Lower bounds from smaller clusters, for charges (−1, +2, +1, −1, −1) of masses (10, 1, 1, 1, 1) in a plane

Five point charges move in a continuous plane, with H = Σ pᵢ²/2mᵢ + Σᵢ<ⱼ qᵢqⱼ/rᵢⱼ and ħ = 1. Particles 1 to 5 have charges −1, +2, +1, −1, −1 and masses 10, 1, 1, 1, 1. E is the bottom of the spectrum, at zero total momentum, with identical particles symmetric in space. Labels such as 12 name groups of particles. Bound E by splitting H.

Bounds are rounded outwards (lower ones down, upper ones up). Gaps, and percentages of them, come from the printed numbers.

If H is split into pieces, E is at least the sum of their ground energies. An attraction −g/r with kinetic energy νk²/2, where the momentum k is conjugate to the separation, has the ground energy −2g²/ν. An isolated pair has ν = 1/mᵢ + 1/mⱼ:
attracting pairs | g | ν | energy alone
12 | 2 | 1.1 | −80/11
13 | 1 | 1.1 | −20/11
24, 25 | 2 | 2 | −4
34, 35 | 1 | 2 | −1

Drop the repulsions (14, 15, 23, 45) and divide each particle's kinetic energy equally among its attractions. Rounded down, the pairs get ν₁₂ = ν₁₃ = 0.3833; ν₂₄ = ν₂₅ = ν₃₄ = ν₃₅ = 5/6, so E ≥ −2[4/0.3833 + 1/0.3833 + 2 × 4/(5/6) + 2 × 1/(5/6)] ≥ −50.090. Better, particle 1 gives 0.57 to 12 and 0.43 to 13; 2 gives 0.86 to 12, 0.07 to 24 and 0.07 to 25; 3 gives 0.41 to 13, 0.3 to 34 and 0.29 to 35; 4 gives 0.84 to 24 and 0.16 to 34; 5 gives 0.84 to 25 and 0.16 to 35. Then ν₁₂ = 0.917; ν₁₃ = 0.453; ν₂₄ = ν₂₅ = 0.91; ν₃₄ = 0.46; ν₃₅ = 0.45, and E ≥ −2[4/0.917 + 1/0.453 + 2 × 4/0.91 + 1/0.46 + 1/0.45] ≥ −39.514.

At zero total momentum p₁ can be eliminated, and any combination Σcₙpₙ with cⱼ − cᵢ = 1 (and c₁ = 0) is conjugate to the separation of i and j. A semidefinite program picks
k₁₂ = p₂ + 0.183p₃ + 0.369p₄ + 0.369p₅, ν₁₂ = 0.893
k₁₃ = 0.088p₂ + p₃ + 0.205p₄ + 0.205p₅, ν₁₃ = 0.642
k₂₄ = −0.266p₂ + 0.102p₃ + 0.734p₄ − 0.014p₅, ν₂₄ = 1.375
k₂₅ = −0.266p₂ + 0.102p₃ − 0.014p₄ + 0.734p₅, ν₂₅ = 1.375
k₃₄ = 0.056p₂ − 0.494p₃ + 0.506p₄ − 0.026p₅, ν₃₄ = 0.814
k₃₅ = 0.056p₂ − 0.494p₃ − 0.026p₄ + 0.506p₅, ν₃₅ = 0.814
To three decimals, Σνk² is 1.098p₂² + 1.098p₃² + 1.099p₄² + 1.099p₅² + 0.201p₂·p₃ + 0.199p₂·p₄ + 0.199p₂·p₅ + 0.2p₃·p₄ + 0.2p₃·p₅ + 0.198p₄·p₅, and twice the kinetic energy is 1.1p₂² + 1.1p₃² + 1.1p₄² + 1.1p₅² + 0.2p₂·p₃ + 0.2p₂·p₄ + 0.2p₂·p₅ + 0.2p₃·p₄ + 0.2p₃·p₅ + 0.2p₄·p₅. Unrounded, the latter minus the former is positive semidefinite. So E ≥ −2[4/0.893 + 1/0.642 + 2 × 4/1.375 + 2 × 1/0.814] ≥ −28.625.

A triple can also keep part of a repulsion. Each takes a positive part of the kinetic form, which fixes its three ν (rounded here, with their shares of the isolated values; the rest of each is spent in triples that lack that pair). Its energy is at least inf (hφ)/φ for its Hamiltonian h and any φ > 0 (Barta). Here log φ is a polynomial of 255 terms in compactified distances, and Bernstein expansions verify the infimum. With optimized shares:
123: potential −0.74/r₁₂ − 1/r₁₃ + 1.06/r₂₃, with ν₁₂ = 0.3675 (33%), ν₁₃ = 0.6558 (60%), ν₂₃ = 0.5115 (26%). Its pair 13 alone would have −3.050, and the triple is above −3.0979.
124 (and likewise 125): potential −0.63/r₁₂ − 1.26/r₂₄ + 1/r₁₄, with ν₁₂ = 0.3479 (32%), ν₂₄ = 1.0703 (54%), ν₁₄ = 0.3183 (29%). Its pair 24 alone would have −2.967, and the triple is above −3.0202.
245: potential −0.38/r₂₄ − 0.38/r₂₅ + 0.5/r₄₅, with ν₂₄ = 0.3050 (15%), ν₂₅ = 0.3050 (15%), ν₄₅ = 0.1016 (5.1%). Its pair 24 alone would have −0.9469, and the triple is above −0.9593.
345: potential −0.43/r₃₄ − 0.43/r₃₅ + 0.5/r₄₅, with ν₃₄ = 0.5196 (26%), ν₃₅ = 0.5196 (26%), ν₄₅ = 0.0543 (2.7%). Its pair 34 alone would have −0.7117, and the triple is above −0.8133.
234 (and likewise 235): potential −0.36/r₂₄ − 0.57/r₃₄ + 0.47/r₂₃, with ν₂₄ = 0.3838 (19%), ν₃₄ = 0.7121 (36%), ν₂₃ = 0.0880 (4.4%). Its pair 34 alone would have −0.9125, and the triple is above −0.9934.
No attraction goes to 134 or 135. So E ≥ −3.0979 − 2 × 3.0202 − 0.9593 − 0.8133 − 2 × 0.9934 ≥ −12.898.

From above, 300 correlated Gaussians give E ≤ −10.559, in ball arithmetic. Relative to that energy:
pieces | E ≥ | gap | seconds
pairs, equal shares | −50.090 | 374% | –
pairs, tuned shares | −39.514 | 274% | –
pairs, mixed momenta | −28.625 | 171% | 0.03
triples | −12.898 | 22% | 200
Thus −12.898 ≤ E ≤ −10.559, from the row for triples. Triples close 87% of the gap that pairs leave.

The rest is uncertified. The triples' own trial energies add up to −12.697, so up to about 8.6% of their gap comes from bounding them, and the rest from the splitting. With the repulsions dropped, the best triples would give about −27.4. In the Gaussian state the repulsion is 4.32 (14, 15), 2.86 (23) and 1.39 (45), or 47% of the pairs' gap of 18.066. Each triple's mean in that state exceeds its bound. The last column is the loss, relative to |E|, of the best splitting without that triple and its copies.
triple | mean | excess, over all copies | loss without it
123 | −2.7060 | 0.3919 | 11%
124 (×2) | −2.6448 | 0.7508 | 40%
245 | −0.6706 | 0.2887 | 2.1%
345 | −0.4208 | 0.3925 | 2.2%
234 (×2) | −0.7363 | 0.5142 | 14%

The relaxations' optimal ⟨1/r⟩, beside the Gaussian state's:
pairs | coupling | pairs' optimum | triples' optimum | Gaussians
12 | −2 | 8.96 | 5.9 | 6.86
13 | −1 | 6.23 | 3.1 | 1.74
14, 15 | +1 | dropped | 1.8 | 2.16
23 | +2 | dropped | 1.3 | 1.43
24, 25 | −2 | 5.82 | 3.2 | 2.65
34, 35 | −1 | 4.91 | 2.5 | 1.81
45 | +1 | dropped | 1.1 | 1.39